N-representability conditions along a potential curve: starting from 6 electrons in 6 orbitals of the molecule N=C[SiH2]O

We compare three geometries.
A. The molecule CH₅NOSi (SMILES N=C[SiH2]O). Bond lengths in Å: N–C 1.26; C–Si 1.90; C–H6 1.10.
B. The molecule CH₅NOSi, with its C–H6 bond stretched from 1.10 to 1.45 Å. Bond lengths in Å: N–C 1.26; C–Si 1.90.
C. The molecule CH₅NOSi, with its C–H6 bond stretched from 1.10 to 2.50 Å. Bond lengths in Å: N–C 1.26; C–Si 1.90.

We keep 6 electrons in 6 atom-centred combinations of RHF/6-31G orbitals, and freeze the other 34. They are 1 = sp(C→Si), 2 = sp(Si→C), 3 = sp(C→H6), 4 = s(H6), 5 = p(N), 6 = p(C). At C, 3 = p(C→H6), 5 = pz(N) and 6 = pz(C).

H = Σ h_pq E_pq + ½ Σ (pq|rs)(E_pq E_rs − δ_qr E_ps), where E_pq = a_p†a_q + b_p†b_q, and a and b annihilate up and down electrons. Our bounds are for this finite model, defined by these rounded integrals, with h_pq = h_qp, (pq|rs) = (qp|rs) = (rs|pq) and all others zero. Repulsion integrals under 8 were replaced by their mean field. All energies are in millihartree. H leaves out the nuclear repulsion and the frozen electrons' energy, which change with the geometry, so only the gaps can be compared between geometries. Each integral is given at A/B/C.
h11 = −2797/−2742/−2612, h22 = −1698/−1660/−1576, h33 = −2826/−2654/−2326, h44 = −2085/−1930/−1509, h55 = −1987/−1960/−1941, h66 = −2641/−2544/−2383, h12 = −365/−383/−393, h13 = −78/−85/−4, h14 = −81/−53/1, h23 = −61/−25/55, h24 = −60/−39/−8, h34 = −396/−199/−14, h56 = −97/−109/−121
(11|11) = 757/764/744, (11|22) = 383/381/366, (11|33) = 612/584/549, (11|44) = 352/303/214, (11|55) = 319/312/302, (11|66) = 586/590/592, (22|22) = 453/452/445, (22|33) = 297/290/285, (22|44) = 214/194/152, (22|55) = 220/219/217, (22|66) = 307/306/303, (33|33) = 813/730/591, (33|44) = 493/403/253, (33|55) = 337/339/351, (33|66) = 617/587/538, (44|44) = 804/712/567, (44|55) = 238/219/181, (44|66) = 374/318/217, (55|55) = 714/715/716, (55|66) = 350/351/351, (66|66) = 617/621/628
(12|12) = 16/15/13, (13|13) = 56/55/68, (16|16) = 65/75/87, (23|23) = 0/9/11, (34|34) = 14/11/8, (36|36) = 68/54/34
(11|12) = 23/26/31, (11|13) = 12/0/−34, (11|14) = 29/16/0, (11|34) = −22/−23/−19, (11|56) = −19/−19/−19, (22|12) = 30/26/16, (22|13) = 0/−13/−35, (22|14) = 13/8/0, (22|23) = −19/−26/−33, (22|24) = 0/0/−11, (33|12) = 0/8/19, (33|13) = 19/28/12, (33|14) = 10/0/0, (33|23) = 29/30/23, (33|34) = 0/−10/−15, (33|56) = −21/−18/−14, (44|12) = 0/9/10, (44|13) = 19/28/21, (44|14) = −21/−8/0, (44|23) = 19/18/11, (44|34) = 22/0/0, (44|56) = −8/0/0, (55|12) = 0/0/8, (55|13) = −30/−26/−19, (55|14) = 10/0/0, (55|23) = 9/8/0, (55|34) = −11/−16/−30, (55|56) = −19/−18/−17, (66|12) = 9/13/20, (66|13) = 0/0/−12, (66|14) = 16/11/0, (66|23) = 16/16/14, (66|34) = −12/−16/−18, (66|56) = −14/−14/−12
(13|23) = 0/0/12, (15|16) = 0/0/−8, (16|26) = 0/8/10, (16|36) = 31/28/14

We want one set of conditions that bounds the energy E of the lowest singlet well at all three geometries. Which are needed where? The variational 2-RDM (two-electron reduced density matrix) lower bound, or bootstrap, is a semidefinite program. Its unknowns are the one- and two-body moments (expectation values), and it minimizes ⟨H⟩ under conditions that the true state meets. The moments that it finds, the minimizer, need not be those of any state. They can be taken real, and averaged over spin rotations and the changes of orbitals' signs that leave H unchanged. We start with the sum rules ⟨N⟩ = 6, ⟨E_pq N⟩ = 6⟨E_pq⟩ and ⟨S²⟩ = 0, and with ⟨O†O⟩ ≥ 0 for every O that removes two electrons (the P condition), adds two (Q) or moves one (G). At each step we try further conditions, going on to larger ones, up to a limit, if none gains much. We shortlist them by their results, and from that list keep the cheapest that lowers the largest gap at least half as much as the best.

For orbital 1, say, α1 = a1†a1, β1 = b1†b1, α1′ = 1 − α1, n1 = E11, q1 = n1 − 1, S1 is its spin, and s1 projects on single occupation. Numbers are computed in floating point unless they are called proved. Proved bounds are rounded outwards. Unproved energies and gains can be off by 1 in their last digit, as we round them so that they add up. Working uses the printed numbers, an expectation value given without working uses the unrounded moments, and a 0 may be a small number rounded.

The upper bounds come from trial states. Their main configurations are given as the number of electrons in each orbital, with their weights rounded down.
At A, the lowest singlet eigenvector is at −9931.690, with 111111 21.8%, 201111 14.9%, 112011 9.9%, 202011 5.8%, 110211 5.6%, 111120 5.3%.
At B, the lowest singlet eigenvector is at −9372.378, with 111111 23.4%, 201111 16.6%, 112011 7.2%, 111120 6.0%, 201120 5.6%, 110211 5.6%.
At C, the lowest singlet eigenvector is at −8478.082, with 111111 26.9%, 201111 20.7%, 201120 8.4%, 111120 8.0%, 021111 4.6%, 200211 4.3%.

Step 1. P, Q and G leave gaps of 4.748, 5.776 and 8.237.

We look at A. We show a few of the moments, rounded, in units of 10⁻⁵. We mostly pick ones that differ a lot from the trial state's, or that a test below depends on.
moment | meaning | trial state | minimizer
q1q5 | excess electrons in sp(C→Si) times excess electrons in p(N) | 4642 | 5097
S1·S2 | spin correlation of sp(C→Si) and sp(Si→C) | −39425 | −40350
S3·S5 | spin correlation of sp(C→H6) and p(N) | −2184 | −2673
S3·S6 | spin correlation of sp(C→H6) and p(C) | 2030 | 2581
S4·S5 | spin correlation of s(H6) and p(N) | 2040 | 2578
E31 | an electron from sp(C→Si) to sp(C→H6) | 771 | 708
E63² | a pair from sp(C→H6) to p(C) | −593 | −1104
Against the trial state, the minimizer changes the terms of H that move no electrons by −7.53. Among the others, it saves most on moving an electron from sp(C→Si) to sp(C→H6) (−0.79), then a pair from sp(C→H6) to p(C) (−0.35), then two electrons from sp(C→Si) and sp(C→H6) to p(C) (−0.29).

To find the numbered tests, we scan thousands of simple inequalities at the minimizer, and pick a few that it breaks, favouring short ones with a large estimated gain.

(1) X = α1 + α2 − β5 takes integer values, so X(X − 1) ≥ 0.
⟨½X(X − 1)⟩ = ⟨β5 + α1α2 − α1β5 − α2β5⟩ = 54292 + 40 − 36066 − 18292 = −26, which is impossible. The trial state gives 47. Mixing in 26/73 ≈ 36% of the trial state would repair it, so alone it can close at most that much of the gap.

We look at B. The unit is now 10⁻⁴.
moment | meaning | trial state | minimizer
s5 | p(N) singly occupied | 6971 | 7036
S3·S6 | spin correlation of sp(C→H6) and p(C) | 270 | 384
S4·S5 | spin correlation of s(H6) and p(N) | 278 | 394
E51E61 | electrons from sp(C→Si) to p(N) and from sp(C→Si) to p(C) | 120 | 297
E61E63 | electrons from sp(C→Si) to p(C) and from sp(C→H6) to p(C) | −37 | −139
Against the trial state, the minimizer changes the terms of H that move no electrons by −9.19. Among the others, it saves most on moving two electrons from sp(C→Si) and sp(C→H6) to p(C) (−0.57), then a pair from sp(C→Si) to p(C) (−0.48), then an electron from sp(C→Si) to sp(C→H6) (−0.47).

Erdahl's T1 condition is ⟨O†O + OO†⟩ ≥ 0 for any sum O of products of three annihilators. The three-body terms cancel.
(2) This tests the amplitude for moving two electrons from sp(C→Si) to p(N) and p(C) with the T1 operators u = a5b5a6 and v = a1b1a5, writing (u,v) for ⟨u†v + vu†⟩.
(u,u) = ⟨α5β5α6 + α5′β5′α6′⟩ = ⟨1 − α5 − β5 − α6 + α5β5 + α5α6 + β5α6⟩ = 10000 − 5506 − 5506 − 4492 + 1988 + 10 + 3503 = −3, which is already impossible
(v,v) = ⟨α1β1α5 + α1′β1′α5′⟩ = ⟨1 − α1 − β1 − α5 + α1β1 + α1α5 + β1α5⟩ = 10000 − 6488 − 6488 − 5506 + 3859 + 3546 + 3736 = 2659
(u,v) = ⟨−a6†b5†b1a1⟩ = −148
For O = 20u + v, (O,O) = 400(−3) + 2659 + 40(−148) = −4461, which is impossible. The trial state gives 2310.

We look at C. The unit is now 10⁻⁵.
moment | meaning | trial state | minimizer
s5 | pz(N) singly occupied | 68369 | 69243
S3·S6 | spin correlation of p(C→H6) and pz(C) | 4218 | 6428
S4·S5 | spin correlation of s(H6) and pz(N) | 4545 | 6852
S5·S6 | spin correlation of pz(N) and pz(C) | −50501 | −51219
E61² | a pair from sp(C→Si) to pz(C) | −2038 | −3943
Against the trial state, the minimizer changes the terms of H that move no electrons by −11.52. Among the others, it saves most on moving a pair from sp(C→Si) to pz(C) (−1.66), then a pair from sp(C→Si) to p(C→H6) (−1.02), then an electron from sp(C→Si) to p(C→H6) (−0.56).

(3) This tests the amplitude for moving two electrons from p(C→H6) and pz(N) to s(H6) and pz(C) with the T1 operators u = b4a5a6, v = a3a5b5 and w = a4b5a6.
(u,u) = ⟨β4α5α6 + β4′α5′α6′⟩ = ⟨1 − β4 − α5 − α6 + β4α5 + β4α6 + α5α6⟩ = 366
(v,v) = ⟨α3α5β5 + α3′α5′β5′⟩ = ⟨1 − α3 − α5 − β5 + α3α5 + α3β5 + α5β5⟩ = 15280
(w,w) = ⟨α4β5α6 + α4′β5′α6′⟩ = ⟨1 − α4 − β5 − α6 + α4β5 + α4α6 + β5α6⟩ = 29653
(u,v) = ⟨−a6†b4†b5a3⟩ = −1271
(u,w) = ⟨−a4†b5†b4a5⟩ = 4568
(v,w) = ⟨−a4†a6†a5a3⟩ = −17839
For O = 3u − v − w, (O,O) = 9(366) + 15280 + 29653 − 6(−1271) − 6(4568) + 2(−17839) = −7233, which is impossible. The trial state gives 4175.

(4) X = α5 + β5 + α6 − 1 takes integer values, so X(X − 1) ≥ 0.
⟨½X(X − 1)⟩ = ⟨1 − α5 − β5 − α6 + α5β5 + α5α6 + β5α6⟩ = 100000 − 57333 − 57333 − 42613 + 22711 + 193 + 34339 = −36, which is impossible. The trial state gives 96. So alone it can close at most 36/132 ≈ 27% of the gap.

T2 is like T1, but for products of a creator followed by two annihilators. Braces limit O to some orbitals. Three sets in braces give the orbitals for each of O's three factors. Doublet or quartet limits O to that spin. We can ask that a few orbitals have a positive reduced density matrix, with only the electron numbers and spins that the other orbitals can complete. Its higher moments are new unknowns, shared with any other condition on those orbitals.
A condition's cost is its number of Lagrange multipliers: one for an equation or inequality, and r(r + 1)/2 for each spin block with r rows, which makes 2034 for P, Q and G. Its gain is the rise in the bound when we add it and solve again.
To search for good orbitals for a type of condition, we estimate the gains of many choices at one geometry, solve with up to three of the most promising, and list the best at that geometry. Other candidates may just take the orbitals of a numbered test. In all we solve with 22 conditions, and list 13.
condition | cost | gain at A | gain at B | gain at C | largest gap
(1) alone | 1 | 0.063 | 0.000 | 0.000 | 8.237
(4) alone | 1 | 0.016 | 0.038 | 0.040 | 8.197
(2) with any coefficients | 3 | 0.073 | 0.243 | 0.618 | 7.619
(3) with any coefficients | 6 | 0.000 | 0.211 | 0.670 | 7.567
T1 on {5}{3,4}{5,6} | 24 | 0.203 | 0.462 | 0.903 | 7.334
(4) for every choice of orbitals | 30 | 0.016 | 0.038 | 0.040 | 8.197
T1 on {1,5,6} | 37 | 0.079 | 0.254 | 0.714 | 7.523
density matrix of {1,2,5} | 105 | 0.350 | 0.340 | 0.300 | 7.937
density matrix of {3,4,5} | 105 | 0.557 | 0.292 | 0.566 | 7.671
density matrix of {1,5,6} | 105 | 0.286 | 0.524 | 1.487 | 6.750
doublet T2 on {1,2,3,4}†{5,6}{5,6} | 136 | 0.998 | 1.333 | 1.776 | 6.461
quartet T2 on {3,4,5,6} | 300 | 0.866 | 0.876 | 1.430 | 6.807
doublet T2 on {5,6}†{1,2,4}{1,3,4} | 406 | 1.168 | 1.621 | 2.212 | 6.025
We keep the density matrix of {1,5,6}, and the gaps become 4.462, 5.252 and 6.750.

Step 2. The largest gap is at C. The unit is now 10⁻⁴.
moment | meaning | trial state | minimizer
S3·S6 | spin correlation of p(C→H6) and pz(C) | 422 | 606
S4·S5 | spin correlation of s(H6) and pz(N) | 454 | 647
S4·S6 | spin correlation of s(H6) and pz(C) | −514 | −719
E31² | a pair from sp(C→Si) to p(C→H6) | −179 | −325
E63E45 | electrons from p(C→H6) to pz(C) and from pz(N) to s(H6) | −3287 | −3439

(5) This tests the amplitude for moving two electrons from p(C→H6) and pz(N) to s(H6) and pz(C) with the T1 operators u = b3a5a6, v = a3a5b6 and w = a4a6b6.
(u,u) = ⟨β3α5α6 + β3′α5′α6′⟩ = ⟨1 − β3 − α5 − α6 + β3α5 + β3α6 + α5α6⟩ = 30
(v,v) = ⟨α3α5β6 + α3′α5′β6′⟩ = ⟨1 − α3 − α5 − β6 + α3α5 + α3β6 + α5β6⟩ = 3016
(w,w) = ⟨α4α6β6 + α4′α6′β6′⟩ = ⟨1 − α4 − α6 − β6 + α4α6 + α4β6 + α6β6⟩ = 1608
(u,v) = ⟨−a3†b6†b3a6⟩ = 404
(u,w) = ⟨a4†b6†b3a5⟩ = 121
(v,w) = ⟨a4†a6†a5a3⟩ = 1841
For O = 4u − v + w, (O,O) = 16(30) + 3016 + 1608 − 8(404) + 8(121) − 2(1841) = −842, which is impossible. The trial state gives 541.

We solve with 18 conditions, and list 10.
condition | cost | gain at A | gain at B | gain at C | largest gap
doublet T2 on {1,2,3,4}†{5}{5,6} | 78 | 0.558 | 0.617 | 0.606 | 6.144
T1 on {3,4}{5,6}{3,4,6} | 115 | 0.483 | 0.411 | 0.727 | 6.023
doublet T2 on {1,2,3,4}†{5,6}{5,6} | 136 | 0.717 | 0.840 | 0.826 | 5.924
quartet T1 | 210 | 0.731 | 0.628 | 0.510 | 6.240
T1 on {3,4,5,6} | 220 | 0.749 | 0.648 | 0.867 | 5.883
T1 on {1,2,3,4} | 220 | 1.083 | 1.135 | 1.341 | 5.409
quartet T2 on {3,4,5,6} | 300 | 0.784 | 0.747 | 1.007 | 5.743
density matrices of {1,2,3}, {2,3,4}, {3,4,5} and {3,4,6} | 420 | 1.036 | 1.313 | 1.688 | 5.062
T1 on {1,2,3,4,6} | 875 | 1.950 | 2.245 | 2.718 | 4.032
quartet T2 on {1,3,6}†{1,3,4,5,6}{2,3,4,5,6} | 1035 | 2.491 | 2.653 | 2.354 | 4.396
We keep the density matrices of {1,2,3}, {2,3,4}, {3,4,5} and {3,4,6}, and the gaps become 3.426, 3.939 and 5.062.

Step 3. The largest gap is at C.
moment | meaning | trial state | minimizer
q4q5 | excess electrons in s(H6) times excess electrons in pz(N) | −54 | −118
S1·S6 | spin correlation of sp(C→Si) and pz(C) | 223 | 308
S4·S6 | spin correlation of s(H6) and pz(C) | −514 | −635
E31² | a pair from sp(C→Si) to p(C→H6) | −179 | −254
E61² | a pair from sp(C→Si) to pz(C) | −204 | −262

(6) This tests the amplitude for moving two electrons from sp(C→Si) and sp(Si→C) to pz(N) and pz(C) with the T1 operators u = a4a5a6 and v = a1a2a4.
(u,u) = ⟨α4α5α6 + α4′α5′α6′⟩ = ⟨1 − α4 − α5 − α6 + α4α5 + α4α6 + α5α6⟩ = 10000 − 5257 − 5730 − 4280 + 3146 + 2083 + 40 = 2
(v,v) = ⟨α1α2α4 + α1′α2′α4′⟩ = ⟨1 − α1 − α2 − α4 + α1α2 + α1α4 + α2α4⟩ = 10000 − 6780 − 3430 − 5257 + 242 + 3528 + 1708 = 11
(u,v) = ⟨a5†a6†a2a1⟩ = 16
For O = 3u − 2v, (O,O) = 9(2) + 4(11) − 12(16) = −130, which is impossible. The trial state gives 49.

We solve with 17 conditions, and list 8.
condition | cost | gain at A | gain at B | gain at C | largest gap
(6) with any coefficients | 3 | 0.000 | 0.007 | 0.173 | 4.889
T1 on {4}{1,5}{2,6} | 46 | 0.000 | 0.007 | 0.173 | 4.889
density matrix of {1,2,6} | 105 | 0.105 | 0.267 | 0.467 | 4.595
quartet T1 | 210 | 0.248 | 0.190 | 0.372 | 4.690
doublet T2 on {5,6}†{2,4}{1,2,3,4} | 300 | 0.642 | 0.626 | 0.704 | 4.358
quartet T2 on {3,4,5,6} | 300 | 0.258 | 0.206 | 0.231 | 4.831
T1 on {1,3,4,5,6} | 875 | 1.039 | 0.871 | 0.519 | 4.543
T1 on {1,2,3,5,6} | 875 | 1.073 | 1.174 | 1.630 | 3.432
We keep T1 on {1,2,3,5,6}, and the gaps become 2.353, 2.765 and 3.432.

Step 4. The largest gap is at C.
moment | meaning | trial state | minimizer
S3·S6 | spin correlation of p(C→H6) and pz(C) | 422 | 495
S4·S6 | spin correlation of s(H6) and pz(C) | −514 | −602
E32 | an electron from sp(Si→C) to p(C→H6) | −2006 | −2034
E31² | a pair from sp(C→Si) to p(C→H6) | −179 | −273
E43q5 | an electron from p(C→H6) to s(H6), times excess electrons in pz(N) | 1156 | 1270

(7) This tests the amplitude for moving an electron from p(C→H6) to s(H6) with the T1 operators u = a4a5a6, v = a3a5a6 and w = a1a2a4.
(u,u) = ⟨α4α5α6 + α4′α5′α6′⟩ = ⟨1 − α4 − α5 − α6 + α4α5 + α4α6 + α5α6⟩ = 7
(v,v) = ⟨α3α5α6 + α3′α5′α6′⟩ = ⟨1 − α3 − α5 − α6 + α3α5 + α3α6 + α5α6⟩ = 15
(w,w) = ⟨α1α2α4 + α1′α2′α4′⟩ = ⟨1 − α1 − α2 − α4 + α1α2 + α1α4 + α2α4⟩ = 15
(u,v) = ⟨−a4†a3 + a4†a3α5 + a4†a3α6⟩ = 21
(u,w) = ⟨a5†a6†a2a1⟩ = 9
(v,w) = 0
For O = 3u − 2v − w, (O,O) = 9(7) + 4(15) + 15 − 12(21) − 6(9) + 4(0) = −168, which is impossible. The trial state gives 67. So alone it can close at most 168/235 ≈ 71% of the gap.

We solve with 15 conditions, and list 8.
condition | cost | gain at A | gain at B | gain at C | largest gap
(7) alone | 1 | 0.000 | 0.000 | 0.020 | 3.412
(7) with any coefficients | 6 | 0.000 | 0.000 | 0.025 | 3.407
quartet T1 | 210 | 0.237 | 0.165 | 0.073 | 3.359
T1 on {3,4}{5,6}{1,2,4} | 308 | 0.421 | 0.421 | 0.337 | 3.095
doublet T2 on {1,3,4,5,6}†{5}{1,5,6} | 325 | 0.102 | 0.176 | 0.191 | 3.241
density matrix of {1,3,4,6} | 860 | 1.004 | 0.916 | 0.615 | 2.817
density matrix of {1,3,5,6} | 860 | 0.861 | 1.032 | 1.327 | 2.105
T1 on {1,2,3,4,6} | 875 | 0.554 | 0.478 | 0.579 | 2.853
We keep the density matrix of {1,3,5,6}, and the gaps become 1.492, 1.733 and 2.105.

Step 5. The largest gap is at C.
moment | meaning | trial state | minimizer
S1·S5 | spin correlation of sp(C→Si) and pz(N) | −248 | −306
S1·S6 | spin correlation of sp(C→Si) and pz(C) | 223 | 264
S2·S5 | spin correlation of sp(Si→C) and pz(N) | 189 | 226
E43 | an electron from p(C→H6) to s(H6) | 7505 | 7526
E31² | a pair from sp(C→Si) to p(C→H6) | −179 | −242

We solve with 19 conditions, and list 9.
condition | cost | gain at A | gain at B | gain at C | largest gap
density matrix of {1,3,4} | 105 | 0.173 | 0.112 | 0.090 | 2.015
doublet T2 on {1,2,3,4}†{5,6}{5,6} | 136 | 0.035 | 0.070 | 0.019 | 2.086
T1 on {1,2,4}{1,3,4,6}{2,3,4,6} | 796 | 0.522 | 0.479 | 0.461 | 1.644
density matrix of {1,2,3,6} | 860 | 0.549 | 0.582 | 1.080 | 1.151
T1 on {1,2,3,4,6} | 875 | 0.533 | 0.483 | 0.479 | 1.626
doublet T2 on {1,2,3,4}†{1,2}{1,2,3,4} | 1176 | 0.404 | 0.304 | 0.206 | 1.899
doublet T2 on {3,4,5,6} | 2080 | 0.046 | 0.046 | 0.018 | 2.087
all of T1 | 2695 | 0.996 | 0.990 | 0.901 | 1.204
quartet T2 on {1,3,4,5,6}†{1,3,4,5,6}{2,3,4,5,6} | 2850 | 0.685 | 0.695 | 0.577 | 1.528
We keep the density matrix of {1,2,3,6}, and the gaps become 0.943, 1.151 and 1.025.

Step 6. The largest gap is at B.
moment | meaning | trial state | minimizer
S1·S3 | spin correlation of sp(C→Si) and sp(C→H6) | 86 | 99
S1·S5 | spin correlation of sp(C→Si) and p(N) | −231 | −249
S4·S6 | spin correlation of s(H6) and p(C) | −306 | −327
E31 | an electron from sp(C→Si) to sp(C→H6) | 410 | 414
E42 | an electron from sp(Si→C) to s(H6) | −575 | −545

We solve with 7 conditions, and list 5.
condition | cost | gain at A | gain at B | gain at C | largest gap
quartet T1 | 210 | 0.047 | 0.033 | 0.024 | 1.118
density matrix of {1,2,3,4} | 860 | 0.702 | 0.780 | 0.628 | 0.397
all of T1 | 2695 | 0.544 | 0.558 | 0.322 | 0.703
doublet T2 on {1,3,4,5,6}†{3,4,6}{3,4,5,6} | 2850 | 0.064 | 0.074 | 0.016 | 1.077
doublet T2 on {1,3,4,5,6}†{3,4,5}{3,4,5,6} | 2850 | 0.065 | 0.079 | 0.011 | 1.072
We keep the density matrix of {1,2,3,4}, and the gaps become 0.241, 0.371 and 0.397.

T2′ extends T2 by letting each of its two squares add its own single annihilators, on any of the same orbitals, to O.
The non-parallelity error, the largest gap less the smallest, has gone from 3.489 to 0.156. For comparison, P, Q and G would leave 0.730, 1.080 and 1.911 with all of T1 at a cost of 2695, or 0.052, 0.104 and 0.209 with all of T2′ at a cost of 30201.

For the conditions that we kept, the Lagrange multipliers write H as a constant plus terms with nonnegative expectation values (a sum-of-squares certificate, too long to print). Rounding them and the trial states, checking in exact arithmetic and rounding the result outwards proves −9931.932 ≤ E(A) ≤ −9931.689, −9372.750 ≤ E(B) ≤ −9372.377 and −8478.480 ≤ E(C) ≤ −8478.081.
Evaluating the certificate in the trial state shows where the remaining gap at C is, rounded so as to add up: 0.003 in P, 0.004 in Q, 0.094 in G, 0.159 in the density matrices of {1,2,3}, {2,3,4}, {3,4,5} and {3,4,6}, 0.007 in T1 on {1,2,3,5,6}, 0.056 in the density matrix of {1,3,5,6}, 0.014 in the density matrix of {1,2,3,6} and 0.060 in the density matrix of {1,2,3,4}. The other condition has under 0.001.